An electron in a disc with a harmonic potential and a Robin wall: local-energy bounds

In effective atomic units, H = −½∇² + 0.00125r² acts in the 2D continuum region r < 8, with ∂ψ/∂r = −0.25ψ at r = 8. States go as e^(imφ). Bound E, the lowest level with m = −1, from both sides. Levels are counted within that sector.

Bounds, including intermediate ones, are rounded outwards (lower ones down, upper ones up). Gaps and shortfalls come from the printed numbers.

Since 0.00125r² ≥ 0, and the lowest level without it is at least 0.05842, E ≥ 0.05842.

Put r = 8x and write the radial function as r f(x). On 0 < x < 1,
  Hf = [−25x f″ − 75f′ + 256x³ f]/(3200x).
The boundary condition is f′(1) = −3f(1). If f > 0 inside, E lies between the extremes of the local energy e = Hf/f (Barta). For e to stay finite, f needs f′(0) = 0.

For f = a₀ + a₁x + a₂x² that means a₁ = 0 and 3a₀ + 4a₁ + 5a₂ = 0, so f = 5 − 3x². Then e = (75 + 160x² − 96x⁴)/(2000 − 1200x²), which is least at x = 0 and greatest at x = 1, so 0.0375 ≤ E ≤ 0.17375.

Degree 3 allows:
  f = 4 − 6x² + 3x³,
  f′ = −12x + 9x²,
  f″ = −12 + 18x,
  3200x·Hf = 1200x − 1125x² + 1024x³ − 1536x⁵ + 768x⁶,
  e = (1200 − 1125x + 1024x² − 1536x⁴ + 768x⁵)/(12800 − 19200x² + 9600x³).
Expand both polynomials in x^j(1 − x)^(5 − j):
j | numerator | denominator | ratio
0 | 1200 | 12800 | 0.0938
1 | 4875 | 64000 | 0.0762
2 | 8524 | 108800 | 0.0783
3 | 8322 | 80000 | 0.1040
4 | 3036 | 25600 | 0.1186
5 | 331 | 3200 | 0.1034
The denominators are positive, so f has no other zero and e is a weighted mean of the ratios. Rows 1 and 4, rounded outwards, prove 0.0761 ≤ E ≤ 0.1186. Subdivision sharpens that to 0.0831 ≤ E ≤ 0.1090, with e least near x = 0.27.

Degree 8 does better:
  f = 127 − 200x² + x³ + 149x⁴ + 41x⁵ − 170x⁶ + 97x⁷ − 18x⁸,
  f′ = −400x + 3x² + 596x³ + 205x⁴ − 1020x⁵ + 679x⁶ − 144x⁷,
  f″ = −400 + 6x + 1788x² + 820x³ − 5100x⁴ + 4074x⁵ − 1008x⁶,
  3200x·Hf = 40000x − 375x² − 56888x³ − 35875x⁴ + 152800x⁵ − 152519x⁶ + 74144x⁷ + 10496x⁸ − 43520x⁹ + 24832x¹⁰ − 4608x¹¹,
  e = (40000 − 375x − 56888x² − 35875x³ + 152800x⁴ − 152519x⁵ + 74144x⁶ + 10496x⁷ − 43520x⁸ + 24832x⁹ − 4608x¹⁰)/(406400 − 640000x² + 3200x³ + 476800x⁴ + 131200x⁵ − 544000x⁶ + 310400x⁷ − 57600x⁸).
Expand both polynomials in x^j(1 − x)^(10 − j):
j | numerator | denominator | ratio
0 | 40000 | 406400 | 0.098425
1 | 399625 | 4064000 | 0.098333
2 | 1739737 | 17648000 | 0.098580
3 | 4295521 | 43651200 | 0.098406
4 | 6677311 | 67923200 | 0.098307
5 | 6857928 | 69632000 | 0.098488
6 | 4718514 | 47920000 | 0.098466
7 | 2165029 | 22022400 | 0.098310
8 | 639903 | 6508800 | 0.098314
9 | 110457 | 1123200 | 0.098341
10 | 8487 | 86400 | 0.098229
Rows 10 and 2 prove 0.098229 ≤ E ≤ 0.098580. Subdivision sharpens that to 0.098229 ≤ E ≤ 0.098437, with e least at x = 1.

The next level in the sector is Δ ≈ 0.187 higher. Polynomials fitted to flatten e about a numerical solution's energy, checked exactly, give:
degree | lower | upper | gap/Δ | seconds
4 | 0.089 | 0.107 | 0.096 | 0.007
6 | 0.09799 | 0.09875 | 0.0041 | 0.009
8 | 0.098362 | 0.098381 | 1.0e-4 | 0.01
10 | 0.09837120 | 0.09837145 | 1.3e-6 | 0.02
13 | 0.0983713266 | 0.0983713292 | 1.4e-8 | 0.03

At E ≈ 0.09837 the eigenfunction's series begins 1 − 1.57x² + 1.25x⁴, and f/127 begins 1 − 1.57x² + 0.00787x³ + 1.17x⁴ + 0.323x⁵. The printed f of degree 8 has ⟨r⟩ ≈ 5.279, against 5.280 for the eigenfunction (both uncertified). Its bounds are 0.0011 Δ apart, while its mean energy is only 6.0e-8 Δ above E (from unrounded values). The comparison bound falls short of the best upper bound by 0.21 Δ (potential's minimum).

Local-energy bounds on the lowest level at four values of m:
m | lower | upper
0 | 0.04678 | 0.04679
1 | 0.09837 | 0.09838
2 | 0.16199 | 0.16200
3 | 0.24044 | 0.24045
So E lies above the lowest level of m = 0, and below every level of m = 2 and 3.